Lehmann's bounds on two ¹A₁ levels of He₄⁶⁺ (tall pyramid, R = 1.25 bohr)

Two electrons move in the continuum around fixed nuclei: He(2), He(3) and He(4) form an equilateral triangle of side R, and He(1) is 3R/2 from each of them, where R = 1.25. In atomic units Ĥ = h₁ + h₂ + 1/r₁₂, with h = −∇²/2 − 2/r_He(1) − 2/r_He(2) − 2/r_He(3) − 2/r_He(4). Energies omit the nuclear repulsion, 3·4/1.25 + 3·4/1.875 = 16. The point group is C3v, with He(1) at (0, 0, 1.30), He(2) at (0.72, 0, −0.43), He(3) at (−0.36, 0.63, −0.43) and He(4) at (−0.36, −0.63, −0.43). In the sector ¹A₁ (totally symmetric), the levels are E₀ ≤ E₁ ≤ …, with each multiplet counted once. Enclose the lowest few together.

Energy bounds are rounded outwards (lower ones and ρ down, upper ones up), and certified gaps are rounded up. The height above E₀ and its percentage come from the printed bounds.

The states of h below −1.68 are counted by the eigenvalues above 1 of its Birman–Schwinger kernel. Expanding that in 2024 Sturmians, with a bound on the rest, shows that eigenvalue number 27 is at most 0.967, so there are only 26: 9×a₁ + 8×e + a₂. Gaussian orbitals |i⟩ approximate those, and 3×a₁ + 2×e more allow for correlation. Bounds on their residuals prove h ≥ Σ eᵢ|i⟩⟨i| − 1.68(1 − P), where P projects on all 33. These are the main ones used below, with their radius about the centre of charge, their mean inverse distance from each kind of centre (which shows where they sit) and their e:

orbital | √⟨r²⟩ | ⟨1/r_He(1)⟩ | ⟨1/r_He(2)⟩ | e
1a₁ | 0.912 | 0.60 | 1.33 | −7.116
1e | 1.12 | 0.54 | 1.29 | −5.353
2a₁ | 1.34 | 1.89 | 0.65 | −5.244
3a₁ | 1.52 | 0.88 | 0.77 | −3.710
4a₁ | 1.8 | 0.54 | 0.69 | −3.271
5a₁ | 2.3 | 0.64 | 0.53 | −2.595

Without repulsion a configuration has its bare energy, the sum of its e. A state with an electron outside P is only known to lie above −7.116 − 1.68 = −8.796, a ceiling on every bound from these orbitals. Bazley's projection restores part of the repulsion: by Cauchy–Schwarz, 1/r₁₂ is at least the operator that is (Q r₁₂ Q)⁻¹ on a set Q of configurations and 0 elsewhere, so that replacement lowers every level.

Alone in Q, a configuration is lifted by 1/⟨r₁₂⟩, which is less than its true ⟨1/r₁₂⟩, while the others stay at their bare energies. The lowest few are:

sector | configuration | bare | ⟨r₁₂⟩ | bare + 1/⟨r₁₂⟩ | ⟨1/r₁₂⟩
¹A₁ | (1a₁)² | −7.116 − 7.116 = −14.232 | 1.097 | −13.32 | 1.18
¹A₁ | 1a₁ 2a₁ | −7.116 − 5.244 = −12.360 | 1.632 | −11.75 | 0.758
¹A₁ | 1a₁ 3a₁ | −7.116 − 3.710 = −10.826 | 1.522 | −10.17 | 0.883
¹A₁ | (1e)² | −5.353 − 5.353 = −10.706 | 1.251 | −9.91 | 1.19
¹A₁ | (2a₁)² | −5.244 − 5.244 = −10.488 | 1.207 | −9.66 | 1.19
¹A₁ | 1a₁ 4a₁ | −7.116 − 3.271 = −10.387 | 1.836 | −9.84 | 0.750
¹A₁ | 1a₁ 5a₁ | −7.116 − 2.595 = −9.711 | 2.342 | −9.28 | 0.558

That projection supplies a ρ ≤ Eₙ. Take the lowest n Ritz functions ψ of K correlated Gaussians, with upper bounds λ and residuals r = (Ĥ − λ)ψ. If their matrix of (Ĥ − x)(Ĥ − ρ) has k negative eigenvalues, then at least k levels lie between x and ρ, so Eₙ₋ₖ > x. That is Lehmann's bound. Even with half its kinetic energy, h is certified to stay above −9.4. So with T the electrons' kinetic energy and any s > 0, Ĥ + c ≥ (T + s)/2 for c = 18.8 + s/2. Dividing the product by Ĥ + c gives a weighted bound, in which (ρ + c)μ takes the place of ‖r‖² when x is near λ, for a certified μ ≥ 2⟨r|(T + s)⁻¹|r⟩. For comparison, "one by one" estimates the gap from applying that to single functions from the top down, each taking as its ρ the better of the result for the level above and Bazley's bound on it.

¹A₁ has 12·13/2 (a₁⊗a₁) + 10·11/2 (e⊗e) + 1·2/2 (a₂⊗a₂) = 134 configurations. With Q made from the lowest orbitals:

orbitals | size of Q | E₀ ≥ | E₁ ≥ | E₂ ≥
1 | 1 | −13.321 | −12.360 | −10.826
3 | 2 | −13.276 | −12.360 | −10.826
4 | 4 | −13.268 | −11.725 | −10.826
5 | 7 | −13.259 | −11.714 | −10.387
8 | 13 | −13.238 | −11.705 | −10.131
13 | 25 | −13.229 | −11.688 | −10.119
19 | 49 | −13.225 | −11.687 | −10.091
26 | 82 | −13.220 | −11.685 | −10.089
28 | 103 | −13.203 | −11.680 | −10.072
33 | 134 | −13.194 | −11.675 | −10.055

Take n = 2, ρ = −10.055, s = 5 and c = 21.3. In brackets is each Ritz value's gap to its weighted lower bound, with both rounded outwards:

K | λ₀ | λ₁ | seconds
8 | −13.099 (0.239) | −11.596 (0.622) | 0.7
16 | −13.126 (0.061) | −11.630 (0.189) | 1.5
32 | −13.132 (0.012) | −11.641 (0.040) | 4.1
64 | −13.1334 (0.0023) | −11.6436 (0.0054) | 13
128 | −13.13364 (0.00029) | −11.64387 (0.00070) | 47
256 | −13.133668 (0.000033) | −11.64390 (0.00012) | 200

At K = 256, the certified gaps compare with the estimates from the matrix's diagonal alone:

level | ‖r‖²/(ρ − λ) | unweighted gap | μ(ρ + c)/(ρ − λ) | weighted gap | one by one
E₀ | 0.121/3.078668 ≈ 0.039 | 0.040 | 8.71×10⁻⁶·11.245/3.078668 ≈ 3.2×10⁻⁵ | 0.000033 | 5.6×10⁻⁵
E₁ | 0.199/1.58890 ≈ 0.13 | 0.13 | 1.48×10⁻⁵·11.245/1.58890 ≈ 0.00010 | 0.00012 | 0.00010

level | leading configurations (uncertified) | best enclosure | height above E₀
E₀ | (1a₁)² 97% | [−13.133701, −13.133668] | —
E₁ | 1a₁ 2a₁ 97% | [−11.64402, −11.64390] | [1.489648, 1.489801] (±0.0051%)